Finite-size gap criteria for a qutrit chain with a matrix-product ground state

On an infinite chain with the states |0⟩, |1⟩, |2⟩, Ω has amplitudes ⋯A(s₁)A(s₂)⋯, where
A(0) = [[2,−1], [1,2]]
A(1) = [[1,1], [−1,−2]]
A(2) = [[0,0], [2,1]]
In H = Σhᵢ, each h projects 2 adjacent sites on the kernel of their density matrix in Ω. Bound the bulk gap Δ.

All bounds are rounded outwards (lower ones down, upper ones up). The percentage width comes from the printed bounds, as does the percentage after “at least”, which is rounded down.

The entries of A(s₁)A(s₂) give the 2-site states that occur in Ω:
(1,1): 3|00⟩ + 3|01⟩ − 2|02⟩ + 3|10⟩ + 2|12⟩
(1,2): −4|00⟩ + 4|01⟩ − |02⟩ + |10⟩ − |11⟩ + |12⟩
(2,1): 4|00⟩ − |01⟩ + 4|02⟩ − 4|10⟩ + |11⟩ − 4|12⟩ + 5|20⟩ + |21⟩ + 2|22⟩
(2,2): 3|00⟩ − 3|01⟩ + 2|02⟩ − 3|10⟩ + 3|11⟩ − 2|12⟩ + |22⟩
They span 4 of 9 dimensions. Products of length 2 span all 2×2 matrices and 3 sites have exactly 4 zero-energy states. So on any longer stretch those differ only by their end indices, and Ω is the infinite chain's only one. The range of h is the orthogonal complement, spanned by these vectors:
|02⟩ + |12⟩
|00⟩ + |01⟩ − 2|10⟩ − 2|11⟩ − 2|20⟩ + |21⟩
|02⟩ + 2|10⟩ − |11⟩ − 2|12⟩ − 2|20⟩ + |21⟩ + 3|22⟩
|20⟩ − 5|21⟩
|01⟩ + 3|02⟩ + 3|10⟩ + |11⟩ − 3|12⟩ − |20⟩ − |21⟩ − 3|22⟩

H² is H plus anticommutators, and only those of overlapping terms can be negative. Projectors obey {h₁,h₂} ≥ −c(h₁ + h₂), where c² is the largest eigenvalue x < 1 of h₁h₂. Its distinct blocks with such an x above 0:
On the 27 states connected to |000⟩ h₁ and h₂ have ranks 15 and 15; x = 0.8299
So c ≤ 0.911: H² ≥ (1 − 2c)H has coefficient −0.822 and fails.

Finite-size criteria. Let εₘ be the least nonzero level of m consecutive terms. Here ε₅ ≥ 0.0665, so for weights wⱼ the translates of (Σwⱼhⱼ)² sum to at least ε₅(Σwⱼ)²H/5, by Cauchy–Schwarz. That sum counts the products of terms n apart with weight qₙ = Σwⱼwⱼ₊ₙ. Compared with q₁H², it lacks only products of commuting terms, which are ≥ 0, and h² = h bounds its excess.
Knabe's flat weights: w = (1, 1, 1, 1, 1), q = (5, 4, 3, 2, 1), so 4H² + H ≥ (5²/5)·0.0665H, which is empty unless ε₅ > 1/5.
Gosset and Mozgunov's j(m + 1 − j): w = (5, 8, 9, 8, 5), q = (259, 224, 154, 80, 25), so 224H² + 35H ≥ (35²/5)·0.0665H, which is empty unless ε₅ > 1/7.

The transfer map E(X) = ΣA(s)XA(s)ᵀ is [[5,−1,−1,2], [1,2,−2,−4], [1,−2,2,−4], [6,6,6,9]] on X₁₁,X₁₂,X₂₁,X₂₂. From (x − 4)(x³ − 14x² + 83x − 330) = 0 its top eigenvalue is λ = 8.833, with left eigenvector L = [[1,0.2615], [0.2615,0.5517]] and right R = [[1,−0.5194], [−0.5194,1.397]]. The next in modulus is 6.112e^(±0.36πi), so the correlation length is 2.72.

One site has density matrix [[0.660,−0.0910,0.143], [−0.0910,0.202,−0.0552], [0.143,−0.0552,0.138]]. A single mode Σₓe^(ikx)(Oₓ − ⟨O⟩)Ω is orthogonal to Ω, so Δ is at most its energy f/S, where f and S are the Fourier sums over all x of ⟨O₀†HOₓ⟩ and of the connected Cₓ = ⟨O₀†Oₓ⟩. Cₓ and S come from unrounded values:
O | ⟨O⟩ | C₀, C₁, C₂ | f | k | S | Δ ≤
|0⟩⟨0| | 0.660 | 0.225, 0.0106, −0.0361 | 0.1858 − 0.05583 cos k | π/3 | 0.3557 | 0.444
|0⟩⟨1| | −0.0910 | 0.194, 0.0515, −0.0187 | 0.108 − 0.000944 cos k | π/3 | 0.399 | 0.270
|0⟩⟨2| | 0.143 | 0.118, 0.0329, −0.00826 | 0.0859 − 0.00158 cos k | π/3 | 0.227 | 0.375
|1⟩⟨0| | −0.0910 | 0.651, 0.0515, −0.0187 | 0.492 − 0.0196 cos k | π/3 | 0.857 | 0.563
|1⟩⟨1| | 0.202 | 0.161, 0.00397, −0.0174 | 0.1197 + 0.005805 cos k | π/3 | 0.2212 | 0.555
|1⟩⟨2| | −0.0552 | 0.135, −0.0137, −0.0142 | 0.1327 − 0.04948 cos k | π/3 | 0.1511 | 0.715
|2⟩⟨0| | 0.143 | 0.639, 0.0329, −0.00826 | 0.921 − 0.0998 cos k | π/3 | 0.749 | 1.17
|2⟩⟨1| | −0.0552 | 0.199, −0.0137, −0.0142 | 0.273 − 0.0565 cos k | π/3 | 0.215 | 1.14
|2⟩⟨2| | 0.138 | 0.119, −0.00347, −0.0174 | 0.1333 − 0.02933 cos k | π/3 | 0.1567 | 0.758
Optimizing a plane wave of one tensor B that replaces the A's on 1, 2, 3, 4, 5 sites (8, 24, 72, 216, 648 parameters, 3 s) gives Δ ≤ 0.0454, 0.0418, 0.0406, 0.0402, 0.0401 at k = 17π/48.

The lower bounds from each length follow, but no length makes a finite-size criterion positive. A semidefinite program also finds a γ for which H² − γH splits into positive m-term pieces and positive distant products, so Δ ≥ γ.
m | largest matrix | εₘ ≥ | unknowns in the program | γ | seconds
2 | 27 | 0.0890 | 15 | fails (≈ −0.43) | 0.01
3 | 81 | 0.0753 | 276 | fails (≈ −0.019) | 0.1
4 | 243 | 0.0711 | 3003 | 0.0228 | 11
5 | 729 | 0.0665 | – | not run | 0.6

So 0.0228 ≤ Δ ≤ 0.0401, a width of 43% of the upper bound. The level ε₅ exceeds Δ by at least 65%.

Multiplying A(1) by t and rebuilding h gives these brackets, from γ on 3 terms and B on 4 sites:
t | correlation length | Δ
1/3 | 4.51 | 0 to 0.00520
1/2 | 4.01 | 0 to 0.0123
1 | 2.72 | 0 to 0.0402
2 | 1.00 | 0.0387 to 0.0669
3 | 0.934 | 0.0304 to 0.0571